A conformal image of the disc, of degree 11 and with twofold symmetry

The region is the image of |z| < 1 under f = z + z³/4 + 3z⁵/20 + 3z⁷/28 + z⁹/18 + z¹¹/22. Bound the lowest eigenvalue λ of the continuum −∇² with a hard wall.

Bounds are rounded outwards (lower ones down, upper ones up). Gaps and percentages come from the printed bounds.

Here f′ = 1 + 3z²/4 + 3z⁴/4 + 3z⁶/4 + z⁸/2 + z¹⁰/2. As (1 − z²)f′ = 1 − z²/4 − z⁸/4 − z¹²/2 has a positive real part, f is close-to-convex and so one-to-one (Kaplan). Pulled back to the disc, with z = r exp(iθ), the problem is −∇²ψ = λ|f′|²ψ. The area is π(1 + 3/16 + 9/80 + 9/112 + 1/36 + 1/44) ≤ 1.43087π, so with j = 2.4048255…, Faber–Krahn gives λ ≥ j²/1.43087 ≥ 4.041. The trial state 1 − r² gives λ ≤ 1/(1/6 + 3/320 + 3/1120 + 1/896 + 1/3960 + 1/6864) ≤ 5.549. The torsion function solves −∇²w₁ = |f′|² term by term:

source | term of w₁ | ∫source×w₁/π
1 | (1 − r²)/4 | 0.145085
9r⁴/16 | (1 − r⁶)/64 | 0.014404
9r⁸/16 | 9(1 − r¹⁰)/1600 | 0.005947
9r¹²/16 | 9(1 − r¹⁴)/3136 | 0.003252
r¹⁶/4 | (1 − r¹⁸)/1296 | 0.000912
r²⁰/4 | (1 − r²²)/1936 | 0.000629
3r²/2 × cos 2θ | (r² − r⁴)/8 × cos 2θ | 0.012169
9r⁶/8 × cos 2θ | 3(r² − r⁸)/160 × cos 2θ | 0.003873
9r¹⁰/8 × cos 2θ | 9(r² − r¹²)/1120 × cos 2θ | 0.002153
3r¹⁴/4 × cos 2θ | (r² − r¹⁶)/336 × cos 2θ | 0.000916
r¹⁸/2 × cos 2θ | (r² − r²⁰)/792 × cos 2θ | 0.000424
3r⁴/2 × cos 4θ | 3(r⁴ − r⁶)/40 × cos 4θ | 0.003154
9r⁸/8 × cos 4θ | 3(r⁴ − r¹⁰)/224 × cos 4θ | 0.001314
3r¹²/4 × cos 4θ | (r⁴ − r¹⁴)/240 × cos 4θ | 0.000558
3r¹⁶/4 × cos 4θ | 3(r⁴ − r¹⁸)/1232 × cos 4θ | 0.000388
3r⁶/2 × cos 6θ | 3(r⁶ − r⁸)/56 × cos 6θ | 0.001093
3r¹⁰/4 × cos 6θ | (r⁶ − r¹²)/144 × cos 6θ | 0.000346
3r¹⁴/4 × cos 6θ | 3(r⁶ − r¹⁶)/880 × cos 6θ | 0.000239
r⁸ × cos 8θ | (r⁸ − r¹⁰)/36 × cos 8θ | 0.000233
3r¹²/4 × cos 8θ | (r⁸ − r¹⁴)/176 × cos 8θ | 0.000120
r¹⁰ × cos 10θ | (r¹⁰ − r¹²)/44 × cos 10θ | 0.000086

The last column adds up to m₁ ≤ 0.19730. The disc with the same torsional rigidity πm₁ has a lower level (Kohler-Jobin), so λ ≥ j²/√(8m₁) ≥ 4.6031. Iterate −∇²wₙ₊₁ = |f′|²wₙ exactly, with mₙ = ∫|f′|²wₙ/π and m₀ = area/π. Then wₙ has the energy m₂ₙ₋₁/m₂ₙ, an upper bound, and the variance m₂ₙ₋₂/m₂ₙ − (m₂ₙ₋₁/m₂ₙ)². From below, Payne–Rayner's (∫ψ)² ≥ (4π/λ)∫ψ² gives λ²ⁿ⁺¹ ≥ 4/m₂ₙ, and Temple can use λ₂ ≥ 8.08, twice Faber–Krahn's bound (Krahn–Szegő).

n | m₂ₙ₋₁ | m₂ₙ | variance | Payne–Rayner | Temple | upper | Temple's gap/upper | time so far
1 | 0.197298 | 0.0362815 | 9.866 | 4.7950 | 1.703 | 5.438 | 69% | 6 ms
2 | 0.00692376 | 0.00133317 | 0.242 | 4.9594 | 5.109 | 5.1935 | 1.6% | 40 ms
3 | 0.000257418 | 4.97525×10⁻⁵ | 0.026 | 5.0205 | 5.1650 | 5.1740 | 0.17% | 0.1 s

The best mixtures of the first two, three and four iterates put λ in [5.129, 5.180], [5.1698, 5.1712] and [5.171046, 5.171052]. Against the last upper bound, Faber–Krahn is 22% too low, and Kohler-Jobin 11%.